Seven quantum particles joined as a network of 16 bonds: bounds from springs

Seven distinguishable particles of mass 1, except that number 4 has mass 4, move in the one-dimensional continuum at zero total momentum. They are bonded along 12, 14, 16, 17, 24, 25, 27, 35, 36, 37, 45, 46, 47, 56, 57, 67, and H = Σpᵢ²/2mᵢ + Σ_bonds v(r), with ħ = 1. Bound the ground-state energy E for v = ln r and v = r.

Bounds are rounded outwards (lower ones down, upper ones up), and the constants in their formulas in the safe direction. Percentages come from the printed numbers.

If the kinetic energy is at least Σap², with each p conjugate to its bond, then E is at least the sum of the lowest levels e(a) of ap² + v. The naive split divides each particle's 1/2m equally among its bonds. Any springs kr²/2 on the bonds give a split that wastes nothing: if their ground state has ⟨r²⟩ = (1/2)D on a bond, then a = kD²/2 and p = Σₗ⟨rₗ·r⟩pₗ/⟨r²⟩ (optimized Hall–Post). In the tables D, a and e are rounded down in turn, and sums count each bond of a row. For k = 1 the normal modes' z = ω² solve (z² − 11z + 29)(4z⁴ − 69z³ + 415z² − 1017z + 850) = 0, and are 1.84, 3.12, 4.38, 5.32, 6.62, 6.98, so Σω = ΣD ≈ 12.7.
bonds | naive a | D | a
12 | 1/8 + 1/8 = 1/4 | 0.90622 | 0.41061
14, 24 | 1/8 + 1/40 = 3/20 | 0.67147 | 0.22543
16, 25 | 1/8 + 1/10 = 9/40 | 0.87884 | 0.38617
17, 27 | 1/8 + 1/12 = 5/24 | 0.84054 | 0.35325
35, 36 | 1/6 + 1/10 = 4/15 | 0.92757 | 0.43019
37 | 1/6 + 1/12 = 1/4 | 0.90780 | 0.41205
45, 46 | 1/40 + 1/10 = 1/8 | 0.63712 | 0.20296
47 | 1/40 + 1/12 = 13/120 | 0.59965 | 0.17979
56 | 1/10 + 1/10 = 1/5 | 0.82663 | 0.34165
57, 67 | 1/10 + 1/12 = 11/60 | 0.79148 | 0.31322

For v = ln r, scaling gives e(a) ≥ −0.529838 + (ln a)/2. The best springs obey k ∝ 1/D, solved by iteration (0.06 s) and rounded.
bond | naive e | e at k = 1 | tuned k | D | a | e
12 | −1.2230 | −0.9749 | 0.6 | 1.1050 | 0.3663 | −1.0320
14 (×2) | −1.4784 | −1.2748 | 0.86 | 0.7690 | 0.2542 | −1.2147
16 (×2) | −1.2757 | −1.0056 | 0.63 | 1.0592 | 0.3533 | −1.0501
17 (×2) | −1.3142 | −1.0502 | 0.66 | 1.0065 | 0.3343 | −1.0777
35 (×2) | −1.1908 | −0.9517 | 0.55 | 1.2019 | 0.3972 | −0.9915
37 | −1.2230 | −0.9732 | 0.57 | 1.1691 | 0.3895 | −1.0013
45 (×2) | −1.5696 | −1.3273 | 0.93 | 0.7163 | 0.2385 | −1.2466
47 | −1.6412 | −1.3879 | 1 | 0.6636 | 0.2201 | −1.2867
56 | −1.3346 | −1.0669 | 0.67 | 0.9908 | 0.3288 | −1.0860
57 (×2) | −1.3781 | −1.1103 | 0.71 | 0.9399 | 0.3136 | −1.1097
Summing over bonds gives E ≥ −21.8354 (naive), −17.8427 (k = 1) and −17.7866 (tuned k). Parabolas α + 9.06 kr²/2 that touch v lie above it, so envelope theory gives Σα + (1/2)Σω ≤ −22.8529 + 5.3164 × √9.06, and E ≤ −6.8506. A Gaussian with variances sD has ⟨H⟩ ≤ 1.3291/s + 8 ln s − 10.654, so E ≤ −17.0135 at s = 0.166. Write it as exp(−ρ²/4s). Any function of this hyperradius ρ sees at most −0.88607∇² + 16 ln ρ − 23.581 in 6 dimensions, the operator that reproduces those terms, so E ≤ −17.2194.
Thus −17.7866 ≤ E ≤ −17.2194. Relative to ⟨T⟩ = 8, the three splits fall short by 58%, 7.8% and 7.1%, and the envelope misses by 130%. Tuning the springs closes 9% of the gap left at k = 1.

For v = r, scaling gives e(a) ≥ 1.01879 a^(1/3). The best springs obey k ∝ 1/√D, solved by iteration (0.06 s) and rounded.
bond | naive e | e at k = 1 | tuned k | D | a | e
12 | 0.641 | 0.75723 | 0.8 | 0.99015 | 0.39215 | 0.74570
14 (×2) | 0.541 | 0.62004 | 0.94 | 0.71249 | 0.23859 | 0.63188
16 (×2) | 0.619 | 0.74189 | 0.81 | 0.95614 | 0.37025 | 0.73155
17 (×2) | 0.603 | 0.72018 | 0.83 | 0.91162 | 0.34488 | 0.71445
35 (×2) | 0.655 | 0.76907 | 0.78 | 1.03459 | 0.41744 | 0.76140
37 | 0.641 | 0.75811 | 0.79 | 1.01006 | 0.40298 | 0.75251
45 (×2) | 0.509 | 0.59871 | 0.97 | 0.67072 | 0.21818 | 0.61332
47 | 0.485 | 0.57500 | 1 | 0.62725 | 0.19672 | 0.59251
56 | 0.595 | 0.71221 | 0.84 | 0.89571 | 0.33696 | 0.70894
57 (×2) | 0.578 | 0.69188 | 0.86 | 0.85463 | 0.31406 | 0.69250
Summing over bonds gives E ≥ 9.372 (naive), 11.08609 (k = 1) and 11.08986 (tuned k). Parabolas α + 2.16 kr²/2 that touch v lie above it, so envelope theory gives Σα + (1/2)Σω ≤ 4.321 + 5.879 × √2.16, and E ≤ 12.962. A Gaussian with variances sD has ⟨H⟩ ≤ 1.4696/s + 11.820 √s, so E ≤ 11.150 at s = 0.395. Functions of its hyperradius see at most −0.97974∇² + 5.0299 ρ in 6 dimensions, so E ≤ 11.131.
Thus 11.08986 ≤ E ≤ 11.131. Relative to the best upper bound, the three splits fall short by 16%, 0.40% and 0.37%, and the envelope misses by 16%. Tuning the springs closes 8% of the gap left at k = 1.